Certifying the spin gap of a C₁₁H₁₁ radical with one hexagon in the Hubbard model

The molecule is C₁₁H₁₁, with the SMILES [CH2]c1c(C=C)cccc1C=C. Its 11 carbons, numbered in that order, have one π orbital each, and the 11 bonds are 1–2–3–4–5, 6–7–8–9–10–11, 2–9 and 3–6. The Hamiltonian is H = −t Σ hᵢⱼ + U Σ nᵢ↑nᵢ↓, where hᵢⱼ = Σσ (c†ᵢσ cⱼσ + h.c.) hops along a bond. Here t = 1 and U = 3, so energies are in units of t.

For 11 π electrons in this finite lattice model, E(S) is the lowest energy with total spin S. Which spin lies lowest, and by how much?

Bounds are rounded outwards (lower ones down, upper ones up). Gaps and percentages come from the rounded numbers.

The Hückel levels are ±2.303, ±1.618, ±1.303, ±1, ±0.618 and 0, so 11 free electrons leave an open shell, with one in the orbital at 0. That level is spanned by 2|1⟩ − |3⟩ + |5⟩ + |7⟩ − |9⟩ + |11⟩. Atoms 1, 3, 5, 7, 9 and 11 form one sublattice, against five in the other, so Lieb's theorem gives S = 1/2, but not the size of the gap. The table has the first four of the six possible spins.

S | multiplets | free electrons | E(S) ≤ (Lanczos vector)
1/2 | 104,544 | −13.68 | −7.549
3/2 | 81,675 | −12.45 | −6.810
5/2 | 24,200 | −10.45 | −5.763
7/2 | 2,904 | −7.84 | −4.349

The trial states suggest Δ = E(3/2) − E(1/2) ≈ 0.739, but a positive lower bound on Δ needs a lower bound on E(3/2) above −7.549. We minimize ⟨H⟩ over moments for which ⟨A†B⟩ is a positive semidefinite matrix, and verify the dual solution in interval arithmetic. The sector enters as ⟨A†Z⟩ = 0 for Z = Σnᵢ − 11 and the total Sᶻ − S and S⁺, which annihilate a multiplet's top state. Moments are averaged over particle–hole conjugation and the symmetry (3↔9, 4↔10, 5↔11, 6↔8). Rung 0 draws A and B from 1, cᵢσ, nᵢ, nᵢ↑nᵢ↓, cᵢ↑cᵢ↓ and the spins Sᵢ, and each later rung adds a family, all together with adjoints, spin-rotated images and i ↔ j.

rung | added | moments | seconds | E(1/2) ≥ | E(3/2) ≥ | Δ ≥ | Δ ≤
0 | – | 258 and 258 | 0.3 | −13.684 | −12.448 | −4.899 | 6.874
1 | nᵢ↓cᵢ↑ on the 11 atoms | 347 and 347 | 0.3 | −8.244 | −7.566 | −0.017 | 1.434
2 | Sᶻᵢcⱼ↑ + S⁻ᵢcⱼ↓ on the 11 bonds | 670 and 670 | 1.4 | −7.848 | −7.146 | 0.403 | 1.038
3 | Sᶻᵢcₖ↑ + S⁻ᵢcₖ↓ on the 14 pairs i, k two bonds apart | 1382 and 1382 | 7.1 | −7.743 | −7.081 | 0.468 | 0.933
4 | c†ⱼ↓cᵢ↑cᵢ↓ on the 11 bonds | 2085 and 2085 | 18 | −7.734 | −7.060 | 0.489 | 0.924
5 | nᵢcⱼ↑ on the 11 bonds | 2936 and 2936 | 46 | −7.680 | −6.992 | 0.557 | 0.870
6 | c†ᵢσ cⱼσ′ and cᵢσ cⱼσ′ on the 11 bonds | 3286 and 3286 | 63 | −7.676 | −6.985 | 0.564 | 0.866

Rung 2 is the first to prove Δ > 0, and the last bracket is 41% as wide as the expected gap. For the other spins, rung 1 without the condition on S⁺ gives E(S) ≥ −6.444 for all S ≥ 5/2. So the ground state is a doublet, and these bounds put every other spin at least 0.564 higher. The differences of each rung's two lower bounds, 0.678, 0.702, 0.662, 0.674, 0.688 and 0.691 from rung 1 on, are only estimates. At rung 4, a rotation-invariant mixture with only ⟨S²⟩ ≥ 15/4 has 1005 moments and gives E(3/2) ≥ −7.767, a loss of 0.707. Keeping Sᶻ = 3/2 but dropping the condition on S⁺ gives −7.061, a loss of 0.001.

Some uncertified moments at rung 6, beside the symmetry-averaged trial states', are:

moment | S = 1/2, optimum | S = 1/2, trial | S = 3/2, optimum | S = 3/2, trial
⟨Sᶻ₁⟩ | 0.277 | 0.322 | 0.315 | 0.311
⟨Sᶻ₂⟩ | −0.059 | −0.079 | −0.029 | −0.062
⟨Sᶻ₃⟩ | 0.081 | 0.099 | 0.109 | 0.130
⟨Sᶻ₄⟩ | −0.033 | −0.044 | 0.049 | 0.014
⟨Sᶻ₅⟩ | 0.087 | 0.086 | 0.267 | 0.283
⟨Sᶻ₆⟩ | −0.029 | −0.058 | 0.170 | 0.197
⟨Sᶻ₇⟩ | 0.071 | 0.092 | 0.025 | 0.004
⟨h₁₂⟩ | 1.084 | 1.065 | 1.008 | 1.065
⟨h₂₃⟩ | 0.905 | 0.915 | 0.901 | 0.881
⟨h₃₄⟩ | 0.805 | 0.756 | 1.013 | 1.051
⟨h₃₆⟩ | 1.097 | 1.114 | 0.795 | 0.701
⟨h₄₅⟩ | 1.422 | 1.468 | 1.022 | 1.051
⟨h₆₇⟩ | 1.132 | 1.140 | 1.110 | 1.122
electrons per orbital at −1.000 | 1.796 | 1.794 | 1.661 | 1.703
electrons per orbital at −0.618 | 1.716 | 1.758 | 1.214 | 1.151
electrons per orbital at 0.000 | 1.000 | 1.000 | 1.000 | 1.000
electrons per orbital at 0.618 | 0.284 | 0.242 | 0.786 | 0.849
electrons per orbital at 1.000 | 0.204 | 0.206 | 0.340 | 0.297

For other values of U the first rungs give these lower bounds on Δ.

U | E(1/2) ≤ | E(3/2) ≤ | difference | rung 1 | rung 2 | rung 3 | rung 4
1 | −11.214 | −10.160 | 1.054 | 0.851 | 0.956 | 0.974 | 0.990
2 | −9.176 | −8.283 | 0.893 | 0.373 | 0.656 | 0.695 | 0.719
4 | −6.288 | −5.683 | 0.605 | −0.284 | 0.213 | 0.308 | 0.325
8 | −3.576 | −3.255 | 0.321 | −0.540 | −0.056 | 0.098 | 0.105
16 | −1.860 | −1.696 | 0.164 | −0.383 | −0.073 | 0.053 | 0.056